Temple's bound for Be₂H₃¹⁰⁺ as a piece of the simple cubic lattice

Nuclei 1–5, of charges 4, 1, 4, 1, 1, are fixed at (0,0,0), (0,0,1), (0,1,1), (1,0,0) and (1,1,1), in units of 0.8. An electron in ℝ³, at distances r₁, …, r₅ from them, has H = −½Δ − 4/r₁ − 1/r₂ − 4/r₃ − 1/r₄ − 1/r₅ in atomic units. We enclose its ground energy E from a trial function's mean ⟨H⟩ and variance σ².

Bounds are rounded outwards (lower ones down, upper ones up), and gaps come from the printed numbers. Each basis's ⟨H⟩ and Eckart's numerator are rounded up, and ρ and Eckart's denominator down.

The point group Cs makes the sites within {1,3} and {4,5} equivalent. The distances, which the sums use unrounded, are
site | to 1 | to 2 | to 3 | to 4 | to 5 | others' charge/distance, summed | ⟨H⟩ in its 1s orbital
1 | 0 | 0.8 | 1.13 | 0.8 | 1.39 | 6.76 | −14.7
2 | 0.8 | 0 | 0.8 | 1.13 | 1.13 | 11.8 | −8.24
4 | 0.8 | 1.13 | 1.39 | 0 | 1.13 | 9.65 | −7.51

The ground state has no node, so the group leaves it unchanged, and all trial functions below are invariant too. If ρ is at most the next level of that symmetry, then ⟨(H−E)(H−ρ)⟩ ≥ 0, so E ≥ ⟨H⟩ − σ²/(ρ − ⟨H⟩) once ⟨H⟩ < ρ. Birman–Schwinger with N Sturmian shells on each of the 5 sites and a bounded tail certifies these floors under the first three such levels:
N | lowest | second | third | time
2 | −20.3 | −11.7 | −10.7 | 20 ms
4 | −16.4 | −9.50 | −8.84 | 20 ms
6 | −15.8 | −9.11 | −8.75 | 80 ms
8 | −15.7 | −9.03 | −8.74 | 0.2 s
11 | −15.53 | −8.991 | −8.723 | 2.0 s
So take ρ = −9.

As a first trial function u, add up
e^(−1.2rᵢ²) + 10e^(−6rᵢ²) + 8e^(−40rᵢ²) for i = 1,3;
2e^(−6r₂²).
With T = −½Δ and V = T − H, normalized u has ⟨T⟩ = 7.47, ⟨V⟩ = 22.59, ‖Tu‖² = 210.1, 2⟨Tu,Vu⟩ = 642.2 and ⟨V²⟩ = 724.0. So ⟨H⟩ is in [−15.12, −15.11] and σ² = ‖Hu‖² − ⟨H⟩² ≈ 210.1 − 642.2 + 724.0 − 228.4, from unrounded integrals, is at most 63.7, which gives E ≥ −15.12 − 63.7/6.11 ≥ −25.6.

Now give each site Gaussians with exponents 0.3×2.5ʲ, j = 0–31 for s, 1–10 for p, 1–6 for d and 2–4 for f, and keep their combinations of that symmetry; the interval integrals take 5.6 s. Temple uses the Ritz vector, and Lehmann's bound is Temple's maximized over the basis, which grows in j or in angular momentum, whichever gives the smaller σ². The split is the percentage of σ² within 0.03 of a site, from 0.03 to 0.3, and beyond 0.3 (uncertified).
basis | size | ⟨H⟩ | σ² ≤ | split | Temple | Lehmann | its gap/(−E)
s, j≤3 | 12 | −14.49 | 55.7 | 34/54/12 | −24.7 | −19.0 | 29%
s, j≤6 | 21 | −15.27 | 47.2 | 82/15/3 | −22.8 | −18.3 | 20%
s, j≤10 | 33 | −15.30 | 11.2 | 83/4/13 | −17.1 | −16.7 | 9.0%
s, j≤15 | 48 | −15.302 | 2.81 | 35/13/52 | −15.75 | −15.71 | 2.6%
sp, j≤15 | 128 | −15.461 | 1.14 | 82/2/16 | −15.64 | −15.62 | 1.0%
sp, j≤20 | 143 | −15.4617 | 0.302 | 33/9/58 | −15.509 | −15.502 | 0.26%
spd, j≤20 | 221 | −15.4699 | 0.108 | 89/1/10 | −15.487 | −15.486 | 0.10%
spd, j≤25 | 236 | −15.46990 | 0.0217 | 45/7/48 | −15.4733 | −15.4730 | 0.020%
spdf, j≤25 | 290 | −15.47015 | 0.0110 | 88/3/9 | −15.4719 | −15.4718 | 0.011%
spdf, j≤31 | 308 | −15.470157 | 0.00195 | 35/14/51 | −15.47046 | −15.47042 | 0.0017%
In the last row Temple's bound is 0.00195/6.47 ≈ 0.00030 under ⟨H⟩, and beats the Sturmian floor −15.53.

Raising the top exponent from 2.7×10⁹ to 6.5×10¹¹ divides σ² by 5.6 and lifts Temple's bound by 0.0014, while the unrounded ⟨H⟩ moves by less than 10⁻⁹. A missing cusp costs variance in proportion to (charge × ψ)² at the site. The best ψ has |ψ| = 2.9 at {1,3}, |ψ| = 0.47 at {2} and |ψ| = 0.19 at {4,5}, which, counting every site, predicts shares of 100%, <1% and <1%; within 0.03 of the sites, the row spd, j≤20 has 100%, <1% and <1%. In the row s, j≤3, Lehmann's vector cuts Temple's error, measured from −15.470157, 2.6-fold although only 54% of it is the wanted state; 23% is the last row's second Ritz state, at −8.97.

Leaving out some of the 308 functions moves the two unrounded bounds as follows:
left out | ⟨H⟩ rises by | Lehmann falls by
j>10 | 0.00012 | 0.21
exponents up to 0.75 | 3.7×10⁻⁵ | 6.0×10⁻⁵
p | 0.011 | 0.029
d | 0.0054 | 0.011
f | 0.00025 | 0.0012
those on {1,3} | 1.3 | 1.2
those on {2} | 0.0022 | 0.0086
those on {4,5} | 0.0011 | 0.0027

With ρ = −11.7 from N = 2, Temple's last gap would be 0.00052 in place of 0.00030. Ignoring symmetry, ρ couldn't exceed the first excited level, about −14.19 (uncertified), which would widen the gap at least 5.0-fold. Lehmann's method with two levels under ρ = −8.73 gives E ≥ −15.47041. Its floor for the second level of this symmetry, with the second Ritz value, puts that level in [−8.981, −8.967], which is [6.489, 6.504] above E. By Eckart's inequality, at most (⟨H⟩ − E)/(ρ − E) ≤ 0.00026/6.47 ≤ 4.1×10⁻⁵ of the last Ritz vector's squared norm lies outside the true state. Altogether −15.47041 ≤ E ≤ −15.470157.